The 3dδ level of FH⁹⁺ at R = 1 bohr

An electron in ℝ³ has H = −½Δ − 9/r_A − 1/r_B in atomic units, with A and B fixed 1 apart. In ξ = r_A+r_B and η = r_B−r_A, 3dδ has axial angular momentum m = 2, no node in ξ and no node in η. We enclose the 3dδ eigenvalue E.

Bounds are rounded outwards (lower ones down, upper ones up). Gaps and percentages come from the printed numbers, unless stated otherwise.

At R = 0 the level is the 3d state of charge 10, at −50/9. At large R, 3dδ becomes A's n = 3 parabolic state with n₁ = 0, n₂ = 0, at −9/2.

With E = −2p², 2r_Ar_B(H−E) splits into
X = −∂(ξ²−1)∂ + 4/(ξ²−1) + p²(ξ²−1) − 10ξ on ξ > 1 and Y = −∂(1−η²)∂ + 4/(1−η²) + p²(1−η²) − 8η on |η| < 1.
Let α be X's lowest eigenvalue, and β Y's lowest. Both grow with p, and they cancel at the p of 3dδ. So any p and λ with α ≥ λ ≥ −β prove E ≥ −2p², and the reverse inequalities prove the reverse.

For a lower bound take p = 1.625 and λ = −6.6, and put ν = 10/2p = 40/13 and x = 3.25(ξ−1). Expand in Laguerre functions, f = x e^(−x/2) Σ cₖLₖ⁽²⁾(x), whose squared norms go as the binomials C(k+2,2). X is the diagonal 6.5(k+3/2) − ν(ν−1) − 10, plus D†D with D = x d/dx + x/2 − 27/13, minus 6.5/(x+6.5). D†D is a sum of squares that link neighbouring k. The last term is −1 plus more squares, since f²x/(x+6.5) is the minimum of (f−d)² + xd²/6.5 over a second series d with coefficients dₖ. Dropping the squares that reach k ≥ 2 can only lower X + 6.6. It leaves a diagonal tail ≥ 11.9 and this form, exact in the proof and rounded here:
−1.041c₀² + 16.38c₁² + (1.077c₀ + 3c₁)² + (c₀ − d₀)² + 3(c₁ − d₁)² + 0.4615(d₀ − d₁)².
Gaussian elimination, here and below on the exact form, gives the pivots 1.46 (d₀), 0.435 (c₀), 3.09 (d₁), 4.25 (c₁). Each negative one counts an eigenvalue under λ, and with no negative pivot, α ≥ −6.6.

On series Σ (2l+1)uₗPₗ⁽²⁾(η) of associated Legendre functions, Y − 6.6 has the form Σ C(l+2,4)[(2l+1)(l²+l−14.6)uₗ² + 8(l+3)(uₗ−uₗ₊₁)² + 2.640625(l+3)(l+4)(uₗ−uₗ₊₂)²/(2l+3)]. Dropping the squares that reach l ≥ 6 leaves a tail ≥ 27.4 and this symmetric 4×4 band matrix:
l | diagonal | to l+1 | to l+2 | pivot
2 | 8.317 | −40 | −11.32 | 8.32
3 | 250.6 | −240 | −61.61 | 58.2
4 | 1820 | −840 | – | 316
5 | 6831 | – | – | 2574
With no negative pivot, β ≥ 6.6 and E ≥ −2(1.625)² ≥ −5.282.

For an upper bound keep every square, but set the coefficients with k ≥ 2 or l ≥ 6 to zero, which can only raise α and β. At p = 1.61, λ = −6.7 and ν = 500/161, X + 6.7 gives
−1.179c₀² + 15.78c₁² + (1.106c₀ + 3c₁)² + 3(0.1056c₁)² + (c₀ − d₀)² + 3(c₁ − d₁)² + 0.4658(d₀ − d₁)² + 1.863d₁²,
which is about −0.83 at (d₀, c₀, d₁, c₁) = (5, 7, 0, −1), so α < −6.7. Y − 6.7 gives Σ C(l+2,4)[(2l+1)(l²+l−14.7)uₗ² + 8(l+3)(uₗ−uₗ₊₁)² + 2.5921(l+3)(l+4)(uₗ−uₗ₊₂)²/(2l+3)], which is about −46 at (u₂, u₃, u₄, u₅) = (25, 5, 1, 0). So β < 6.7 and E < −5.184.

Keeping N Laguerre and L Legendre terms, and tuning p, gives these bounds on E. The spreads are the distances between the two bounds on α, and on β, at the true p.
N | L | α spread | β spread | lower | upper | gap/(−E) | time
0 | 0 | – | – | −12.6 | none | – | 6 ms
2 | 2 | 0.0005 | 4 | −7.83 | −5.12 | 52% | 10 ms
2 | 4 | 0.0005 | 0.04 | −5.245 | −5.226 | 0.36% | 7 ms
2 | 6 | 0.0005 | 4×10⁻⁵ | −5.22745 | −5.22722 | 0.0044% | 7 ms
3 | 6 | 7×10⁻⁶ | 4×10⁻⁵ | −5.227299 | −5.227278 | 0.00040% | 7 ms
4 | 8 | 3×10⁻⁷ | 1×10⁻⁸ | −5.22727995 | −5.22727980 | 2.9×10⁻⁶% | 7 ms
The first row, with no squares, solves 6p + 5/p − 25/p² = 13. With long cuts but one whole group of squares omitted, the bound is −8.56 without 8(1−η) (64% too low), −6.36 without p²(1−η²) (22% too low), −5.54 without D†D (6.0% too low) and −5.37 without the differences of the dₖ (2.7% too low).

Uncertified, the eigenfunctions of X and Y for 3dδ have ⟨ξ⟩ = 2.163, ⟨ξ²⟩ = 5.090, ⟨η⟩ = 0.356 and ⟨η²⟩ = 0.232. So ⟨1/r_A⟩ = 2(2.163 + 0.356)/(5.090 − 0.232) = 1.04, ⟨1/r_B⟩ = 2(2.163 − 0.356)/(5.090 − 0.232) = 0.744. Their unrounded values give ⟨−½Δ⟩ = 4.85 and, by the virial theorem, dE/dR = 0.38.

Going through the united atom's n = 3 shell, cuts that reach a gap of 0.01% before rounding give:
level | ξ, η nodes | p | N | L | E
3sσ | 2, 0 | 1.6 | 5 | 6 | [−4.9949, −4.9945]
3pσ | 1, 1 | 1.6 | 3 | 7 | [−5.2775, −5.2769]
3pπ | 1, 0 | 1.6 | 4 | 6 | [−5.0959, −5.0957]
3dσ | 0, 2 | 1.8 | 3 | 8 | [−6.1318, −6.1316]
3dπ | 0, 1 | 1.7 | 3 | 7 | [−5.4673, −5.4671]
3dδ | 0, 0 | 1.6 | 2 | 6 | [−5.2275, −5.2272]
This proves 3dσ < 3dπ < 3pσ < 3dδ < 3pπ < 3sσ.